Squares of differential operators for a quartic dispersion

(a) On the line, with p = −i d/dx, let H = p⁴ + 2px²p + (1/2)p² + 4x⁴ − 6x². Enclose E₀, the infimum of ⟨H⟩.
(b) As in (a), with H = p⁴ + 2px²p + 2p² + 4x⁴ − 6x².
(c) As in (a), with H = p⁴ + 2px²p + 6p² + 4x⁴ − 6x².

Bounds are rounded outwards (lower ones down, upper ones up). Gaps and percentages come from the rounded numbers as printed.

(a) H is real, so take ψ real. Products are reduced by parts: ∫fψψ′ = −½∫f′ψ², ∫fψ′ψ″ = −½∫f′ψ′² and ∫fψψ″ = ∫(½f″ψ² − fψ′²).

The squares
  ‖ψ″ − x²ψ + ψ‖² = ⟨p⁴ + 2px²p − 2p² + x⁴ − 2x² − 1⟩
  3‖x²ψ − (5/6)ψ‖² = ⟨3x⁴ − 5x² + 25/12⟩
  (5/2)‖ψ′ + (3/5)xψ‖² = ⟨(5/2)p² + (9/10)x² − 3/2⟩
  (1/10)‖xψ‖² = ⟨(1/10)x²⟩
add up to ⟨H − 5/12⟩, so E₀ ≥ 5/12 > 0.416.

Mixing xψ′ into the squares does better:
  ‖ψ″ + 2x²ψ + (39/16)xψ′ + (13/16)ψ‖² = ⟨p⁴ + (497/256)px²p − (65/16)p² + 4x⁴ − (91/8)x² + 343/128⟩
  (15/256)‖xψ′ + (1/3)ψ‖² = ⟨(15/256)px²p − 5/384⟩
  (73/16)‖ψ′ + (79/73)xψ‖² = ⟨(73/16)p² + (6241/1168)x² − 79/16⟩
  (37/1168)‖xψ‖² = ⟨(37/1168)x²⟩
These add up to ⟨H − 109/48⟩, so E₀ ≥ 109/48 > 2.270.

The state e^(−3x²/5) has ⟨p⁴⟩ = 27/25, ⟨px²p⟩ = 3/4, ⟨p²⟩ = 3/5, ⟨x⁴⟩ = 25/48 and ⟨x²⟩ = 5/12, so E₀ ≤ 27/25 + 3/2 + 3/10 + 25/12 − 5/2 = 739/300 < 2.464.

The state (1 + x²/3)e^(−5x²/6) has ⟨p⁴⟩ = 1475/1476, ⟨px²p⟩ = 131/164, ⟨p²⟩ = 145/246, ⟨x⁴⟩ = 423/820 and ⟨x²⟩ = 35/82, so E₀ ≤ 1475/1476 + 131/82 + 145/492 + 423/205 − 105/41 = 4417/1845 < 2.395.

So 2.270 ≤ E₀ ≤ 2.395, a gap of 3.5% of the height above the least value of H's Weyl symbol (3.61). Numerically (uncertified) E₀ ≈ 2.3601. On the same scale the lower bounds 0.416 and 2.270 miss it by 54% and 2.5%, and the upper bounds 2.464 and 2.395 by 2.9% and 0.97%.

(b) The squares
  ‖ψ″ − x²ψ + (5/4)ψ‖² = ⟨p⁴ + 2px²p − (5/2)p² + x⁴ − (5/2)x² − 7/16⟩
  3‖x²ψ − (5/6)ψ‖² = ⟨3x⁴ − 5x² + 25/12⟩
  (9/2)‖ψ′ + (5/9)xψ‖² = ⟨(9/2)p² + (25/18)x² − 5/2⟩
  (1/9)‖xψ‖² = ⟨(1/9)x²⟩
add up to ⟨H − 41/48⟩, so E₀ ≥ 41/48 > 0.854.

Mixing xψ′ into the squares does better:
  ‖ψ″ + 2x²ψ + (39/16)xψ′ + (11/16)ψ‖² = ⟨p⁴ + (497/256)px²p − (61/16)p² + 4x⁴ − (95/8)x² + 179/64⟩
  (15/256)‖xψ′ + (19/15)ψ‖² = ⟨(15/256)px²p + 19/960⟩
  (93/16)‖ψ′ + xψ‖² = ⟨(93/16)p² + (93/16)x² − 93/16⟩
  (1/16)‖xψ‖² = ⟨(1/16)x²⟩
These add up to ⟨H − 719/240⟩, so E₀ ≥ 719/240 > 2.995.

The state e^(−x²/2) has ⟨p⁴⟩ = 3/4, ⟨px²p⟩ = 3/4, ⟨p²⟩ = 1/2, ⟨x⁴⟩ = 3/4 and ⟨x²⟩ = 1/2, so E₀ ≤ 3/4 + 3/2 + 1 + 3 − 3 = 13/4 = 3.25.

The state (1 + 2x²/5)e^(−4x²/5) has ⟨p⁴⟩ = 336/415, ⟨px²p⟩ = 273/332, ⟨p²⟩ = 44/83, ⟨x⁴⟩ = 13425/21248 and ⟨x²⟩ = 635/1328, so E₀ ≤ 336/415 + 273/166 + 88/83 + 13425/5312 − 1905/664 = 84269/26560 < 3.173.

So 2.995 ≤ E₀ ≤ 3.173, a gap of 4.0% of the height above the least value of H's Weyl symbol (4.40). Numerically (uncertified) E₀ ≈ 3.1525. On the same scale the lower bounds 0.854 and 2.995 miss it by 52% and 3.6%, and the upper bounds 3.250 and 3.173 by 2.2% and 0.47%.

(c) The squares
  ‖ψ″ − x²ψ + ψ‖² = ⟨p⁴ + 2px²p − 2p² + x⁴ − 2x² − 1⟩
  3‖x²ψ − ψ‖² = ⟨3x⁴ − 6x² + 3⟩
  8‖ψ′ + (1/2)xψ‖² = ⟨8p² + 2x² − 4⟩
add up to ⟨H − 2⟩, so E₀ ≥ 2.

Mixing xψ′ into the squares does better:
  ‖ψ″ + 2x²ψ + (12/5)xψ′ + (2/5)ψ‖² = ⟨p⁴ + (44/25)px²p − (16/5)p² + 4x⁴ − (64/5)x² + 16/5⟩
  (6/25)‖xψ′ + (1/6)ψ‖² = ⟨(6/25)px²p − 1/30⟩
  (46/5)‖ψ′ + (39/46)xψ‖² = ⟨(46/5)p² + (1521/230)x² − 39/5⟩
  (43/230)‖xψ‖² = ⟨(43/230)x²⟩
These add up to ⟨H − 139/30⟩, so E₀ ≥ 139/30 > 4.633.

The state e^(−x²/2) has ⟨p⁴⟩ = 3/4, ⟨px²p⟩ = 3/4, ⟨p²⟩ = 1/2, ⟨x⁴⟩ = 3/4 and ⟨x²⟩ = 1/2, so E₀ ≤ 3/4 + 3/2 + 3 + 3 − 3 = 21/4 = 5.25.

The state (1 + x²/3)e^(−2x²/3) has ⟨p⁴⟩ = 140/249, ⟨px²p⟩ = 273/332, ⟨p²⟩ = 110/249, ⟨x⁴⟩ = 4833/5312 and ⟨x²⟩ = 381/664, so E₀ ≤ 140/249 + 273/166 + 220/83 + 4833/1328 − 1143/332 = 20135/3984 < 5.054.

So 4.633 ≤ E₀ ≤ 5.054, a gap of 6.7% of the height above the least value of H's Weyl symbol (6.30). Numerically (uncertified) E₀ ≈ 5.0468. On the same scale the lower bounds 2.000 and 4.633 miss it by 48% and 6.6%, and the upper bounds 5.250 and 5.054 by 3.2% and 0.11%.